Stark shift of fluoro(methoxy)methane at 60 kV/cm

Treat fluoro(methoxy)methane (SMILES COCF), with the dihedral F–C–O–C near 70°, as a rigid rotor with principal axes a, b and c, ignoring nuclear spin and any torsion or inversion (whose tunnelling can average away a component of a real dipole). Its calculated dipole (B3LYP/def2-SVPD) is 1.07 D along the a axis, 0.28 D along the b axis and 1.32 D along the c axis. With no angular momentum about the field, a state is a function of the field's direction n = (x, y, z) in the frame (a, b, c). In GHz, with its rounded rotational constants, a coupling of 0.5034 per D·kV/cm and L = −i n×∇ on the unit sphere,

H = 17.9 L_x² + 5.56 L_y² + 4.77 L_z² − 32.3x − 8.5y − 39.9z.

Bound its lowest eigenvalue E, and how well 60 kV/cm orients the dipole. All claims are about this model, not about experiment.

Bounds, including derived ones and any figure marked "at least", are rounded outwards (lower ones down, upper ones up), and the field term's minimum is rounded down. Gaps and percentages come from the printed bounds.

The field term alone gives E ≥ −52.0342. To use the kinetic energy, take Barta's bound E ≥ min Hψ/ψ with ψ = exp(k·n). The linear part of this local energy is (10.33k_x − 32.3)x + (22.67k_y − 8.5)y + (23.46k_z − 39.9)z, and the rest is −17.9(n×k)_x² − 5.56(n×k)_y² − 4.77(n×k)_z². Cancelling the linear part, with k ≈ (3.13, 0.375, 1.7), proves E ≥ −101.5, worse than before. The better choice k = (1.1, 0.186, 0.87) has

Hψ/ψ ≈ −20.937x − 4.283y − 19.49z − 4.373x² + 1.952xy + 10.642xz − 19.32y² + 5.793yz − 7.347z².

Add 20.03(x² + y² + z² − 1), which is zero, and complete the squares:

15.66(x + 0.06233y + 0.3399z − 0.6686)² + 0.649(y + 3.952z − 2.295)² + 0.7374(z − 0.4089)² − 30.57.

Done in exact fractions, this gives E ≥ −30.57.

From above, k = (1.4, 0.24, 1.1) has |⟨n⟩| = coth 2|k| − 1/(2|k|) = 0.723204, with |k| = 1.79655, and energy (0.723204/1.79655)(5.165·1.4² + 11.335·0.24² + 11.73·1.1² − 32.3·1.4 − 8.5·0.24 − 39.9·1.1). Hence E ≤ −26.64.

For a convergent ladder, keep the spherical harmonics up to J, and within the rest replace the field term by its minimum, about −52.0342. That lowers H and leaves only shell J + 1 coupled; higher shells lie above 4.77(J + 2)(J + 3) − 52.0342. At J = 0 the coupled levels solve E = −32.3²/[3(−41.70 − E)] − 8.5²/[3(−29.36 − E)] − 39.9²/[3(−28.57 − E)], and the bound is the least of all these.

J | lower | Ritz (upper) | gap/|E| | time
0 | −54 | 0 | 201% | 6 ms
1 | −36 | −22 | 52% | 5 ms
2 | −27.17 | −26.47 | 2.6% | 8 ms
3 | −26.844 | −26.824 | 0.075% | 9 ms
4 | −26.83755 | −26.83721 | 0.0013% | 10 ms
5 | −26.837468 | −26.837464 | 1.5×10⁻⁵% | 10 ms
6 | −26.837468 | −26.837467 | 3.7×10⁻⁶% | 9 ms

So the exponentials miss E by 14% from below and 0.74% from above, and the ladder passes them at J = 2 and J = 3. Second-order perturbation theory, −(32.3²/10.33 + 8.5²/22.67 + 39.9²/23.46)/3 = −57.3, is too low by at least 30. Harmonic libration about the field, with quanta 23.98 and 36.58, gives half their sum less 52.0342, or −21.75, too high by at least 5.0. Taken alone, the dipole along a gives [−16.740, −16.739], the dipole along b gives [−1.0308, −1.0307] and the dipole along c gives [−15.811, −15.810]; their sum is too low by at least 6.7.

E is concave in the field, and its slope against the relative field is −√(32.3² + 8.5² + 39.9²)⟨cos⟩, for the angle between dipole and field. At 59.4 and 60.6 kV/cm it is at least −26.4703 and −27.20542, against at most −26.83746 midway. So (−26.4703 + 26.83746)/0.01 ≤ √(32.3² + 8.5² + 39.9²)⟨cos⟩ ≤ (−26.83746 + 27.20542)/0.01, and for fluoro(methoxy)methane ⟨cos⟩ lies in [0.7056, 0.7072]. The last Ritz state has ⟨n⟩ = (0.556, 0.098, 0.45), uncertified, for a dipole along (0.621, 0.163, 0.767). The next eigenvalue of this H, 10.33 above E without a field, lies in [−2.225344, −2.225342] by the last row's matrices, which is 24.6121 to 24.6122 above it.

Gaps and ratios use the printed bounds unless stated. Intermediate decimals and uncertified values are each rounded from full precision, but the libration estimate uses the printed ones. The comparisons with E use the table's best bounds, which are tighter than the worked exponentials'.